Bottom of the lowest band, from local energies, in a tetragonal lattice with space group P4₂/m

A particle in the infinite continuum has H = −∇² + V, where

V = 0.1 C₁ + 0.1 C₂ + 0.1 C₃
C₁ = cos x + cos y
C₂ = cos x cos z − cos y cos z
C₃ = sin x sin y cos z

The coordinates are the phases bᵢ·r of the cell's reciprocal basis, so ∇² = ∂x² + ∂y² + 0.75∂z², with energies in units of ħ²b₁²/2m. Reciprocal vectors G = (h, j, l) have integer entries, and |G|² = h² + j² + 0.75l². Bound the least energy E₀, which is measured from V's mean.

Bounds are rounded outwards (lower ones down, upper ones up). Percentages come from the printed numbers.

Term by term V ≥ −(0.1×2 + 0.1×2 + 0.1×1) = −0.5, and subdividing the cell proves V ≥ v = −0.224. To improve on E₀ ≥ −0.224, write H = (∇ + ∇S)†·(∇ + ∇S) + ε, with S real and periodic. Here ε = V + ∇²S − |∇S|² is the local energy of exp(−S). The first term is nonnegative and annihilates exp(−S), so min ε ≤ E₀ ≤ max ε (Barta).

Build S from C₁, C₂ and C₃. Each symmetrized wave C below has −∇²C = tC, so its coefficient in ∇Cᵢ·∇Cⱼ is that in CᵢCⱼ times (tᵢ + tⱼ − t)/2.

wave | t | size at most
C₁ | 1 | 2
C₂ | 1.75 | 2
C₃ | 2.75 | 1
C₄ = cos x cos y | 2 | 1
C₅ = cos 2z | 3 | 1
C₆ = cos 2x + cos 2y | 4 | 2
C₇ = cos 2x cos z − cos 2y cos z | 4.75 | 2
C₈ = cos(2x + y) + cos(x − 2y) | 5 | 2
C₉ = cos(2x − y) + cos(x + 2y) | 5 | 2
C₁₀ = cos x cos y cos 2z | 5 | 1
C₁₁ = cos(2x + y) cos z − cos(x − 2y) cos z | 5.75 | 2
C₁₂ = cos(2x − y) cos z − cos(x + 2y) cos z | 5.75 | 2
C₁₃ = cos 2x cos 2z + cos 2y cos 2z | 7 | 2
C₁₄ = cos 2x cos 2y | 8 | 1
C₁₅ = cos(2x + y) cos 2z + cos(x − 2y) cos 2z | 8 | 2
C₁₆ = cos(2x − y) cos 2z + cos(x + 2y) cos 2z | 8 | 2
C₁₇ = cos 2x cos 2y cos 2z | 11 | 1

C₁² = 1 + 2 C₄ + (1/2) C₆, so |∇C₁|² = 1 − (1/2) C₆
C₁C₂ = (1/2) C₇, so ∇C₁·∇C₂ = −(1/2) C₇
C₁C₃ = −(1/4) C₁₁ + (1/4) C₁₂, so ∇C₁·∇C₃ = (1/4) C₁₁ − (1/4) C₁₂
C₂² = 1/2 − C₄ + (1/2) C₅ + (1/4) C₆ − C₁₀ + (1/4) C₁₃, so |∇C₂|² = 7/8 − (3/4) C₄ + (1/8) C₅ − (1/16) C₆ + (3/4) C₁₀ − (7/16) C₁₃
C₂C₃ = −(1/8) C₈ + (1/8) C₉ − (1/8) C₁₅ + (1/8) C₁₆, so ∇C₂·∇C₃ = (1/32) C₈ − (1/32) C₉ + (7/32) C₁₅ − (7/32) C₁₆
C₃² = 1/8 + (1/8) C₅ − (1/8) C₆ − (1/8) C₁₃ + (1/8) C₁₄ + (1/8) C₁₇, so |∇C₃|² = 11/32 + (5/32) C₅ − (3/32) C₆ + (3/32) C₁₃ − (5/32) C₁₄ − (11/32) C₁₇

For S = s₁C₁ + s₂C₂ + s₃C₃, ε has mean −s₁² − 0.875 s₂² − 0.34375 s₃², and its terms include C₁ times 0.1 − s₁, C₂ times 0.1 − 1.75 s₂ and C₃ times 0.1 − 2.75 s₃.

The coefficients 0.1, 2/35 and 2/55 would make ∇²S cancel V. Tuned for a term-by-term estimate, S = 0.1 C₁ + 0.057 C₂ + 0.036 C₃ gives
ε = −0.013288375 + 0.00025 C₂ + 0.001 C₃ + 0.00243675 C₄ − 0.000608625 C₅ + 0.0053245625 C₆ + 0.0057 C₇ − 0.00012825 C₈ + 0.00012825 C₉ − 0.00243675 C₁₀ − 0.0018 C₁₁ + 0.0018 C₁₂ + 0.0012999375 C₁₃ + 0.0002025 C₁₄ − 0.00089775 C₁₅ + 0.00089775 C₁₆ + 0.0004455 C₁₇.
The waves add up to at most 0.04359 in size, so E₀ ≥ −0.0569.

Tuned for the true minimum, S = 0.093 C₁ + 0.054 C₂ + 0.035 C₃ gives
ε = −0.01162159375 + 0.007 C₁ + 0.0055 C₂ + 0.00375 C₃ + 0.002187 C₄ − 0.00055590625 C₅ + 0.00462159375 C₆ + 0.005022 C₇ − 0.000118125 C₈ + 0.000118125 C₉ − 0.002187 C₁₀ − 0.0016275 C₁₁ + 0.0016275 C₁₂ + 0.00116090625 C₁₃ + 0.00019140625 C₁₄ − 0.000826875 C₁₅ + 0.000826875 C₁₆ + 0.00042109375 C₁₇.
At (π/2, π/2, π), ε ≈ −0.0269, and subdivision proves −0.0272 ≤ ε ≤ 0.015 everywhere.

Since min ε is concave in S, it can be maximized numerically, and then proved by subdivision. The listed waves join S in order of their terms' sizes in the last ε above. The shortfall is measured from the upper end of −0.0132031 ≤ E₀ ≤ −0.0132030, which Ritz's method and a Schur complement give in 607 fully symmetric functions (the ground state is positive, so it has that symmetry).

waves in S | rounded coefficients of C₁, C₂, C₃ | E₀ ≥ | relative shortfall | time
C₁, C₂ and C₃ | 0.094, 0.054, 0.035 | −0.0271 | 105% | 0.1 s
+ C₆, C₇ | 0.098, 0.056, 0.036 | −0.0200 | 51% | 0.1 s
+ C₁₁, C₁₂, C₁₃ | 0.098, 0.056, 0.036 | −0.0170 | 29% | 0.3 s
+ C₄, C₅, C₁₀, C₁₅, C₁₆ | 0.099, 0.057, 0.036 | −0.01405 | 6.4% | 1.5 s
+ C₈, C₉, C₁₄, C₁₇ | 0.099, 0.057, 0.036 | −0.01385 | 4.9% | 0.6 s
+ 17 more from the previous row's ε | 0.099, 0.057, 0.036 | −0.013257 | 0.41% | 0.9 s

Add one wave to C₁, C₂ and C₃ and optimize again, for six of the 14 others. C₄ with a rounded coefficient of −0.0054 gives E₀ ≥ −0.0264 (removing 5.0% of the shortfall), C₆ with 0.0014 gives −0.0251 (14%), C₁₁ with −0.00025 gives −0.0259 (8.6%), C₁₂ with 0.00027 gives −0.0257 (10%) and C₁₃ with 0.00035 gives −0.0254 (12%). C₇ removes little or nothing.

Second-order perturbation theory gives −0.1²×1/1 − 0.1²×(1/2)/1.75 − 0.1²×(1/8)/2.75 ≈ −0.0133117, which is provably too low, by about 0.82% of |E₀|.